A two-dimensional acceptor with heavy–light hole mixing

In effective atomic units H = ½p² + 0.2[(p_x² − p_y²)σ_x + 2p_xp_yσ_y] − 0.1σ_z − 1/r, with Pauli matrices σ for the two hole subbands. Enclose E, the lowest level with F_z = L_z + σ_z = 1, in the 2D continuum.

Bounds are rounded outwards (lower ones down, upper ones up), and each ε up to which W ≥ 0 is proved is rounded down. Gaps and percentages come from the printed numbers.

The bands' inverse masses are 0.6 and 1.4. At p = 0 the states σ_z = 1, −1 have energies −0.1 and 0.1, so the lowest edge is E₀ = −0.1. The kinetic energy is ½p·Gp for a 4×4 matrix G, whose symmetric choice has eigenvalues 0.2, 1 (×2) and 1.8. The momenta commute, so 0.4iε_abσ_z can be added to G_ab for free, which makes them 0.6 (×3) and 2.2.

The kinetic energy is at least 0.3p², and the sector's lowest Coulomb level has n = 1/2, so E ≥ −1/(2·0.6·0.5²) − 0.1 ≥ −3.434. From above, the trial function e^(−λr) with n, m, spin = 1/2, 0, ↑ has ⟨H⟩ = 0.5λ² − 2λ − 0.1, and λ = 2 gives E ≤ −2.1.

To prove E ≥ ε, show that H − ε has no negative eigenvalue. For a share t of the kinetic energy, write H − ε = [t(p² + λ²)/2 − 1/r] + W. The bracket is diagonal in the Sturmians, which are Coulomb functions with the common exponent λ and ⟨1/r⟩ = 1. Its entries are tλn − 1, with n = radial nodes + |m| + ½, so only the first few are negative. W is a sum of squares ‖Xψ‖². Projecting each Xψ on a few Sturmians can only lower it, and leaves a finite matrix (Bazley–Fox).

Take t = 0.59, λ = 2.85 and ε = −2.497, so that W = ½p·(G − 0.59)p + diag(0.0008625, 0.2008625). Drop the last term, which is positive. Let c₁ to c₁₀ be ψ's coefficients on (n, m, spin) = (1/2, 0, ↑), (3/2, 0, ↑), (5/2, 0, ↑), (5/2, 2, ↓), (7/2, 0, ↑), (7/2, 2, ↓), (9/2, 0, ↑), (9/2, 2, ↓), (11/2, 0, ↑), (11/2, 2, ↓). The bracket is nonnegative on all others, and on these it gives
  −0.15925c₁² + 1.52225c₂² + 3.20375c₃² + 3.20375c₄² + 4.88525c₅² + 4.88525c₆² + 6.56675c₇² + 6.56675c₈² + 8.24825c₉² + 8.24825c₁₀².
Projected on n ≤ 9/2, the term in p·(G − t)p adds
  0.2727(c₁ + (6/7)c₂ − (5/14)c₃ − 2.134c₄ − (1/2)c₅ − (10√30/41)c₆ − (9/14)c₇ − 0.9917c₈ − (5/14)c₉ − 0.5049c₁₀)²
  + 0.5008(c₂ + (3/4)c₃ + (5√6/41)c₄ − (7/12)c₅ − 1.559c₆ − (3/4)c₇ − (15√10/41)c₈ − (5/12)c₉ − 0.5891c₁₀)²
  + 0.6573(c₃ + (20√6/123)c₄ + (5/9)c₅ + 0.2969c₆ − c₇ − (20√10/41)c₈ − (5/9)c₉ − 0.7854c₁₀)²
  + 0.06974(c₄ + 0.4227c₆ − 0.06359c₈ − 0.03238c₁₀)²
  + 0.6492(c₅ + (4√30/41)c₆ − c₉ − (4√210/41)c₁₀)²
  + 0.07984(c₆ + 0.4604c₈ − 0.07659c₁₀)²
  + 0.07857(c₈ + (√21/7)c₁₀)²
  + 0.04205(c₁₀)².
The sum has the diagonal 0.113, 2.22, 4.18, 4.66, 5.98, 6.92, 7.62, 9.17, 9.22, 10.3. Eliminating c₁₀ down to c₁ gives the pivots 10.3, 9.04, 8.94, 7.28, 6.78, 5.68, 4.59, 3.82, 1.94, 0.010. With no negative pivots, E ≥ −2.497.

Now every square is projected on n ≤ N + 1. The upper bound is Rayleigh–Ritz's on n ≤ N, with its own λ, and both are checked in interval arithmetic.
N | functions | λ | t | lower | upper | gap/binding | seconds, given λ
1/2 | 1 | 2.9 | 0.59 | −2.60 | −2.10 | 0.22 | 0.1
3/2 | 2 | 2.8 | 0.59 | −2.53 | −2.10 | 0.19 | 0.09
5/2 | 4 | 2.8 | 0.59 | −2.466 | −2.359 | 0.047 | 0.08
9/2 | 8 | 2.8 | 0.59 | −2.429 | −2.3852 | 0.019 | 0.08
13/2 | 12 | 2.8 | 0.59 | −2.415 | −2.3914 | 0.010 | 0.08
19/2 | 18 | 2.8 | 0.58 | −2.407 | −2.3933 | 0.0060 | 0.09
27/2 | 26 | 2.8 | 0.58 | −2.4009 | −2.39423 | 0.0029 | 0.09
39/2 | 38 | 2.8 | 0.58 | −2.3979 | −2.39451 | 0.0015 | 0.08
55/2 | 54 | 2.8 | 0.58 | −2.3964 | −2.39459 | 7.9e-4 | 0.1
79/2 | 78 | 2.8 | 0.58 | −2.39551 | −2.39462 | 3.9e-4 | 0.1
111/2 | 110 | 2.8 | 0.58 | −2.39509 | −2.39462 | 2.0e-4 | 0.2
159/2 | 158 | 2.8 | 0.58 | −2.39486 | −2.39463 | 1.0e-4 | 0.3
The binding energy obeys 2.29463 ≤ E₀ − E ≤ 2.29486, and relative gaps use its lower end. The earlier lower bounds fall short of the best upper one by 45% (heaviest mass) and 4.5% (the worked projection).

At N = 159/2 and λ = 2.8, a small t leaves more Sturmians with tλn < 1, and a large t makes W ≥ 0 fail sooner:
t | 1/(tλ) | W ≥ 0 is proved up to ε = | lower
0.06 | 5.95 | −0.336 | −2.4023
0.1 | 3.57 | −0.492 | −2.3988
0.3 | 1.19 | −1.276 | −2.39560
0.58 | 0.616 | −2.374 | −2.39486

The best Ritz function's moments (uncertified), with the first trial's in brackets, are ⟨1/r⟩ ≈ 4.61 (4.00), ⟨r⟩ ≈ 0.447 (0.500), ⟨p²⟩ ≈ 6.00 (4.00) and ⟨σ_z⟩ ≈ 0.918 (1.00). The weights of abs(m) = 0 and 2 are 0.95895 and 0.04105.

Varying the coefficient of −σ_z:
coefficient of −σ_z | E₀ | binding at least | at most
0 | 0 | 2.3031 | 2.3035
0.05 | −0.05 | 2.2988 | 2.2991
0.1 | −0.1 | 2.2946 | 2.2949
0.2 | −0.2 | 2.2867 | 2.2870
0.4 | −0.4 | 2.2724 | 2.2728

The sector's lowest level of H + gσ_z is concave in g, and its slope is the mean ⟨σ_z⟩. So the chords between lower bounds at ±g and E ≤ −2.39463 enclose that mean.
g | lower at g | lower at −g | mean ≥ | ≤
0.03 | −2.36735 | −2.42243 | 0.909 | 0.927
0.003 | −2.39211 | −2.39761 | 0.84 | 1.00
0.0003 | −2.39459 | −2.39514 | 0.1 | 1.7